Saturation field of competing exchange on a bond-depleted pyrochlore lattice, J = (0.4, 0.6, 1, −1)

Spins 1/2 sit on an infinite pyrochlore lattice with 1/6 of its bonds removed. Its 3D cell has eight sites (A1 to A8), and A2(−1,0,0) is A2 shifted by (−1,0,0) cells. Each cell's 20 bonds form four symmetry classes:
class 1, J₁ = 0.4: A1–A2, A3–A7, A4–A5, A6–A8 (making dimers)
class 2, J₂ = 0.6: A1–A4, A1–A5, A2–A4, A2–A5, A3–A6, A3–A8, A6–A7, A7–A8 (making squares)
class 3, J₃ = 1: A1–A2(−1,0,0), A3–A7(0,−1,0), A4–A5(0,−1,0), A6–A8(1,0,0) (making dimers)
class 4, J₄ = −1: A1–A3, A2–A7(1,−1,0), A4–A6(0,−1,−1), A5–A8(1,0,−1) (making dimers)
H = Σ J Sᵢ·Sⱼ − h Σ Sᶻᵢ counts each bond once, with ħ = 1. Bound h*, the least h at which the fully polarized state is a ground state.

Bounds are rounded outwards (lower ones down, upper ones up), and a tiny safety margin can shift even round values. Gaps come from the printed bounds.

Let p₁, p₂, p₃, p₄ average the singlet projector Π = 1/4 − S·S by class, and n average ν = 1/2 − Sᶻ. A cell's energy exceeds the polarized state's by −1.6 p₁ − 4.8 p₂ − 4p₃ + 4p₄ + 8hn. Since 0 ≤ Πᵢⱼ ≤ νᵢ + νⱼ, and the antiferromagnetic couplings sum to 2.6 at A1, h* ≤ 2.6.

Give a magnon, or one flipped spin, the amplitudes u = 1, 1, 1, −1, −1, −1, 1, −1 on A1, A2, A3, A4, A5, A6, A7, A8, changing sign with each step along the first, second or third axis. A bond's Π is then (Δu)²/2, and by class Σ(Δu)² is 0, 8 × 2² = 32, 4 × 2² = 16 and 0. So h* ≥ (0.6 × 32 + 16)/(2 × 8) = 11/5 = 2.2.

A search for compact bound states of two, three or four magnons found none that beats one magnon.

Spread the coefficients of −1.6 p₁ − 4.8 p₂ − 4p₃ + 4p₄ + 8hn over a cluster to make an operator W, perhaps with added terms whose weights cancel over equivalent places. If W ≥ 0, then summing its symmetry copies shows that no state lies below the polarized one, so h* ≤ h. Here is one of 12 clusters tried with tuned weights, the best trade-off of bound and simplicity in its size range:
I, a tetrahedron with three of its eight neighbours: A1, A2, A4, A5, A1(1,0,0), A2(−1,0,0), A3
The table has the best h at which a search by Newton's method certified each, to 0.001, with the number of free weights in brackets.
cluster | sites | equal weights | tuned weights | added pair terms | added three-site terms | gap relative to 2.200 | seconds
I | 7 | 2.941 | 2.201 (11) | 2.201 (27) | 2.201 (71) | 0.045% | 0.6

At h = 2.21, number the sites of I from 1 to 7 and share out these weights evenly:
Π, class 1, total −1.6: −0.8 over 1–2; −0.8 over 3–4
Π, class 2, total −4.8: −1.2 over 1–3; −1.2 over 1–4; −1.2 over 2–3; −1.2 over 2–4
Π, class 3, total −4: −2 over 1–6; −2 over 2–5
Π, class 4, total 4: 4 over 1–7
ν, total 17.68: 4.4 over 1; 4.48 over 2; 2.4 over 3; 2.4 over 4; 2 over 5; 2 over 6; 0 over 7
With 1 to 6 flipped spins, W's lowest levels are 0.010, 0.32, 1.1, 2.7, 4.8, 10, and no other sector of flipped spins goes below the least of them. Interval Cholesky factorization proves W ≥ 0.0099 outside the polarized state, where it vanishes, so h* ≤ 2.21. The table's 2.201 comes from a separate certificate at that h, with the weights tuned to seven decimals.

The best upper bound is the table's entry for I with tuned weights, whose certificate isn't printed. So 2.200 ≤ h* ≤ 2.201. The two sides are only 0.001 apart.